Weighted cluster bounds for the attractive Hubbard model on the diamond-decorated square lattice at n = 2/5

Spin-½ electrons move on an infinite two-dimensional lattice with sites A, B, C, D and E in each cell. Each cell's bonds, with the far end's cell offset in brackets, are A–B, A–C, A–D, A–E, B–A(1,0), C–A(1,0), D–A(0,1), E–A(0,1). Coordination numbers are 8 for A, and 2 for B, C, D and E.

  H = −Σ_bonds t T_ij + Σ_sites U d_i,

with T_ij = Σ_σ (c†_iσ c_jσ + h.c.), n_i = n_i↑ + n_i↓ and d_i = n_i↑ n_i↓. Here t = 1 and U = −2. There are n = 2/5 electrons per site, or 2 per cell, and e is the ground-state energy per site. How well do clusters of 2 to 9 sites, and stars, bound e from below?

Bounds are rounded outwards (lower ones down, upper ones up), and levels are rounded down unless marked “about”. Unless stated otherwise, gaps and percentages come from the printed numbers.

Single bonds. Sharing each site's terms equally among its bonds writes H − μ Σ n_i, with μ = −4.5, as a sum of two-site operators h.
  8 per cell (1 = A, 2 = B): h = −T_12 − 0.25 d_1 − d_2 + 0.5625 n_1 + 2.25 n_2. Its covalent and two ionic singlets form [[2.8125, −√2, −√2], [−√2, 0.875, 0], [−√2, 0, 3.5]]. With N = 0 to 4 electrons the lowest levels are 0, 45/32 − (1/32)√1753 ≥ 0.0978, −0.0120, 115/32 − (1/32)√1249 ≥ 2.4893 and 4.375.
A cell has ⟨Σ n_i⟩ = 2, so e ≥ [8 × (−0.012) − 4.5 × 2]/5 = −1.8192.

Stars. Give each site its own terms, with μ = −1.8, and half of each of its bonds. Its neighbours then enter through a single orbital 2, with hopping ½√(Σt²).
  A: Σt² = 8 × 1², so h = −√2 T_12 − 2 d_1 + 1.8 n_1, with lowest levels 0, 0.9 − 0.1√281 ≥ −0.7764, −1.7239, 1.7 − 0.1√201 ≥ 0.2822 and 1.6 for N = 0 to 4.
  B, C, D and E: Σt² = 2 × 1², so h = −√0.5 T_12 − 2 d_1 + 1.8 n_1, with lowest levels 0, 0.9 − 0.1√131 ≥ −0.2446, −0.5356, 1.7 − 0.1√51 ≥ 0.9858 and 1.6 for N = 0 to 4.
So e ≥ [−1.7239 + 4 × (−0.5356) − 1.8 × 2]/5 ≥ −1.4933.

Upper bounds come from trial states. Uncorrelated sites, filled at random so as to minimize just the on-site terms, have energy −0.4. A Hartree–Fock state with no appreciable local spins and about equal densities on equivalent sites gives e ≤ −1.2253. Separate strips holding 7/8 of the bonds, in matrix-product states of bond dimension 50, give e ≤ −1.1622. A gap is the distance from a lower bound to −1.2253, relative to the energy −0.4 + 1.2253 = 0.8253 gained over the uncorrelated sites.

Anderson's clusters. Averaging a ground state over the lattice's symmetries keeps its energy and gives equivalent terms equal means. The equivalent sites are B ~ C ~ D ~ E. So if a cluster operator h has the same total coefficient, for each type of term, as one cell of H − μ Σ n_i, then 5e − 2μ = ⟨h⟩, which is at least the lowest level λ of h over all sectors of particle number and Sᶻ. Each bound has its own best μ, and a cluster's means refer to a mixture of the lowest states of h with the right density. The table gives the lower bound on e when each total is shared equally, and when the shares are optimized. Sites are named by position, so B10 is site B of cell (1,0).
row | sites | shape | bonds | largest sector | equal weights | optimized | gap | seconds
(a) | A00 B00 C00 | path | 2 | 9 | −1.7825 | −1.7825 | 68% | <0.1
(b) | A00 B00 A10 | path | 2 | 9 | −1.7057 | −1.7057 | 58% | <0.1
(c) | A00 B00 C00 A10 | 4-ring | 4 | 36 | −1.6151 | −1.6151 | 47% | <0.1
(d) | A00 B00 C00 D00 A10 | 4-ring, one dangling site | 5 | 100 | −1.5599 | −1.5230 | 36% | 0.2
(e) | A00 B00 C00 D00 E00 A01 | 4-ring, two dangling sites | 6 | 400 | −1.5440 | −1.4815 | 31% | 0.4
(f) | A00 B00 C00 D00 A01 A10 | 4-ring, two dangling sites | 6 | 400 | −1.5280 | −1.5065 | 34% | 0.4
(g) | A00 B00 C00 D00 E00 A01 A10 | two 4-rings | 8 | 1225 | −1.4921 | −1.4729 | 30% | 0.7
(h) | A00 B00 C00 D00 E00 A01 B01 A10 | two 4-rings, one dangling site | 9 | 4900 | −1.5213 | −1.4658 | 29% | 4
(i) | A01 B01 C01 A10 D10 E10 A11 B11 | two 4-rings, one dangling site | 9 | 4900 | −1.4969 | −1.4279 | 25% | 4
(j) | A00 B00 C00 D00 E00 A01 B01 C01 A10 | two 4-rings, two dangling sites | 10 | 15876 | −1.5152 | −1.4475 | 27% | 33
With equal weights (h), (i) and (j) each lose to some smaller cluster. Optimized, (e) with 6 sites beats every equal-weight row.

Number the sites as listed, from 1. Row (d) has bonds 12 13 14 25 35. Its optimized weights, at μ = −2.2, round to
  h = −3.76(T_12 + T_13)/2 − 1.18 T_14 − 3.06(T_25 + T_35)/2 − 2.16 d_1 + 0.16 d_5 − 8.24(d_2 + d_3)/2 + 0.24 d_4 + 1.94 n_1 + 0.26 n_5 + 8.02(n_2 + n_3)/2 + 0.78 n_4.
With 0, 1, 2, … electrons the lowest levels are about 0.00, −1.41, −3.212, −3.218, −3.223, −1.71, −0.17, 2.47, 3.98, 8.44, 12.00. The proved minimum gives e ≥ [−3.2226 − 2.2 × 2]/5 ≥ −1.5246. A separate certificate, not shown, has less rounded coefficients, and its own minimum over all particle numbers gives −1.5230.

Row (e) has bonds 12 13 14 15 46 56. Its optimized weights, at μ = −2.34, round to
  h = −1.69(T_12 + T_13)/2 − 3.57(T_14 + T_15)/2 − 2.74(T_46 + T_56)/2 − 2.21 d_1 + 0.21 d_6 − 0.6(d_2 + d_3)/2 − 7.4(d_4 + d_5)/2 + 2 n_1 + 0.34 n_6 + 1.4(n_2 + n_3)/2 + 7.96(n_4 + n_5)/2.
The levels are about 0.00, −1.17, −2.729, −2.727, −2.725, −2.10, −1.62, −0.24, 0.96, 4.14, 5.49, 9.89, 13.40. The proved minimum gives e ≥ [−2.7286 − 2.34 × 2]/5 ≥ −1.4818. A separate certificate with less rounded coefficients gives −1.4815.

Row (i) has bonds 12 13 27 37 45 46 57 67 78. In its certificate, at μ = −2.21, h is the sum over rows of the coefficient times the average of the operators.
operators | equal share | mean at equal shares (uncertified) | optimized coefficient, rounded
T_ij, total −8:
  T_12, T_13, T_45, T_46 | 4/9 | 0.98 | −2.6
  T_27, T_37, T_57, T_67 | 4/9 | 0.79 | −4.77
  T_78 | 1/9 | 0.52 | −0.63
d_i on A, total −2:
  d_1, d_4 | 2/3 | 0.22 | −0.27
  d_7 | 1/3 | 0.22 | −1.73
d_i on B, C, D and E, total −8:
  d_2, d_3, d_5, d_6 | 4/5 | 0.05 | −8.05
  d_8 | 1/5 | 0.003 | 0.05
n_i on A, total 2.21:
  n_1, n_4 | 2/3 | 0.84 | 0.59
  n_7 | 1/3 | 0.89 | 1.62
n_i on B, C, D and E, total 8.84:
  n_2, n_3, n_5, n_6 | 4/5 | 0.34 | 8.74
  n_8 | 1/5 | 0.08 | 0.1
The levels are about 0.00, −1.00, −2.42, −2.53, −2.720, −2.715, −2.710, −2.22, −1.76, 0.02, 0.74, 2.54, 3.28, 4.96, 6.22, 9.43, 12.10. The proved minimum gives e ≥ [−2.7203 − 2.21 × 2]/5 ≥ −1.4281. A separate certificate with less rounded coefficients gives −1.4279. Equal weights let ⟨T_12⟩ exceed ⟨T_78⟩ by 0.46, and the optimum brings both to about 0.80.

Reweighting (i) gains 0.0690, or 25% of its gap at equal weights. By the unrounded bounds of separate runs, reweighting only n_i gives 48% of that gain, only T_ij gives 33% and only d_i gives 18%. Reweighting all but n_i gives 44%, all but T_ij gives 57% and all but d_i gives 74%.

The gap 0.2026 of (i) splits among the terms of H by the difference of their uncertified means:
term | coefficient per site | mean in the bound | in the best trial state | part of the gap
T_ij | −1.6 | 0.79742 | 0.66466 | 0.2124
d_i on A | −0.4 | 0.26354 | 0.36556 | −0.0408
d_i on B, C, D and E | −1.6 | 0.02911 | 0.00977 | 0.0309
These approximate parts add up to 0.2025.

Result: −1.4279 ≤ e ≤ −1.2253, a gap of 25%. The lower bound comes from the separate certificate for row (i).